A four-state model of the B2–N3 spin correlation in 1,3,2-diazaborole, bounded by hand

1,3,2-Diazaborole, C₂H₅BN₂, is the planar ring NH–BH–NH–CH–CH, numbered 1 to 5 in that order. The ring atoms lie on a circle in the yz plane, with z pointing from its centre to B2 and numbers increasing from +z towards +y, and outside bonds are radial. Its bonds, and their symmetric copies, are N1–B2 = 1.43, N3–C4 = 1.39, C4–C5 = 1.37, N–H = 1.01, B–H = 1.19 and C–H = 1.09 Å. Take the Coulomb Hamiltonian Ĥ of 6 π electrons (30 more are frozen) in 5 orbitals: π₁² π₂² π₃² of Hartree–Fock (RHF) in cc-pVDZ, and the 2 virtual π combinations closest to the STO-3G space. A is the B2–N3 spin correlation, the scalar product of the π spins on the two atoms, averaged over its C₂v images. Atomic orbitals are the valence STO-3G functions, projected on the active orbitals and Löwdin-orthogonalized.

Keep only the RHF determinant Φ and the normalized parts π₃² → π₄² of ĤΦ, π₁ → π₅ of AΦ and π₂ π₃ → π₄ π₅ of ĤΦ. In that order, rounding defines a finite model. With rows separated by semicolons, the energy above Φ's, in 0.01 Eh, is
H = [0, 10, 0, 6; 10, 70, 0, 5; 0, 0, 64, −7; 6, 5, −7, 91],
and A = −0.1363 + 0.001B, with
B = [0, 0, 105, 39; 0, 91, 0, 0; 105, 0, 56, 11; 39, 0, 11, −81].
Enclose ⟨B⟩ in the lowest eigenvector ψ of H, whose eigenvalue is E₀. Bounds are rounded outwards.

The bounds on s² and 2sΔ, and the second proof's energy U, are rounded up before they are used. Widths and the percentage come from the printed numbers.

Without its first row and column, H has Gershgorin discs that start at 70 − 5 = 65, 64 − 7 = 57 and 91 − 5 − 7 = 79. By interlacing, its second eigenvalue is at least β = 57. The discs of B give −144 ≤ B ≤ 172. A trial vector with mean energy U and variance σ² is within an angle of ψ whose sine s obeys s² ≤ σ²/(σ² + (β − U)²). If B has mean b and variance Δ² in it, splitting ψ along and across it gives b − 2sΔ − s²(b + 144) ≤ ⟨B⟩ ≤ b + 2sΔ + s²(172 − b).

Φ itself has U = b = 0, σ² = 10² + 6² = 136 and Δ² = 105² + 39² = 12546. So s² ≤ 136/(136 + 57²) ≈ 0.0402, 2sΔ ≤ 45.0, and ⟨B⟩ lies in [−51, 52].

First-order perturbation theory gives (1, −10/70, 0/64, −6/91), and 20 times that rounds to v = (20, −3, 0, −1). Then v·v = 410, Hv = (−36, −15, 7, 14) and Bv = (−39, −273, 2089, 861), so U = −689/410 ≈ −1.68049, σ² = 1766/410 − U² ≈ 1.4833, b = −822/410 ≈ −2.005 and Δ² = 5181292/410 − b² ≈ 12630. So s² ≤ 1.4833/(1.4833 + 58.68²) ≈ 0.000431, 2sΔ ≤ 4.67, and ⟨B⟩ lies in [−6.8, 2.8].

Correcting each entry but the first by its residual over H_ii − U gives (20, −3 + 20/71.7, −7/65.7, −1 − 12.3/92.7), and 5 times that rounds to v = (100, −14, −1, −6). Then v·v = 10233, Hv = (−176, −10, −22, −9) and Bv = (−339, −1274, 10378, 4375), so U = −17384/10233 ≈ −1.698818, σ² = 31641/10233 − U² ≈ 0.20607, b = −52692/10233 ≈ −5.149 and Δ² = 128581506/10233 − b² ≈ 12540. So s² ≤ 0.20607/(0.20607 + 58.699²) ≈ 5.99×10⁻⁵, 2sΔ ≤ 1.74, and ⟨B⟩ lies in [−6.9, −3.3].

A second proof needs no gap. If H + λB − L is positive, its mean in ψ gives λ⟨B⟩ ≥ L − E₀ ≥ L − U, with U = −1.6988 from the last v. Each L is just under the lowest eigenvalue of H + λB, found numerically, at the best of 12 round λ of each sign. For λ = 0.005 and L = −1.7281 that matrix is [1.7281, 10, 0.525, 6.195; 10, 72.1831, 0, 5; 0.525, 0, 66.0081, −6.945; 6.195, 5, −6.945, 92.3231]. Eliminating from the last row up, exactly but shown rounded, leaves [1.31241, 9.66449, 0.99102; 9.66449, 71.91231, 0.37612; 0.99102, 0.37612, 65.48566], then [1.29741, 9.6588; 9.6588, 71.91015], and finally 1.29741 − 9.6588²/71.91015 ≈ 6×10⁻⁵. All pivots are positive, so ⟨B⟩ ≥ (−1.7281 + 1.6988)/0.005 = −5.86.

For λ = −0.005 and L = −1.6851 that matrix is [1.6851, 10, −0.525, 5.805; 10, 71.2301, 0, 5; −0.525, 0, 65.4051, −7.055; 5.805, 5, −7.055, 93.0901]. Eliminating from the last row up, exactly but shown rounded, leaves [1.32311, 9.68821, −0.08506; 9.68821, 70.96154, 0.37893; −0.08506, 0.37893, 64.87042], then [1.32299, 9.6887; 9.6887, 70.95933], and finally 1.32299 − 9.6887²/70.95933 ≈ 0.0001. All pivots are positive, so ⟨B⟩ ≤ (−1.6851 + 1.6988)/(−0.005) = −2.74.

The second proof's interval is 1.1 times narrower than the overlap of the first's intervals. Together they put ⟨B⟩ in [−5.86, −3.3], and this model's ⟨A⟩ in [−0.14216, −0.1396]. Diagonalization (uncertified) gives E₀ = −1.7016, a second eigenvalue of 62.1 against β = 57, and ⟨B⟩ = −4.309, of whose size the width is 59%. With all ¹A₁ states of these orbitals, ⟨A⟩ would be −0.1710; the bounds cover neither the truncation nor the rounding.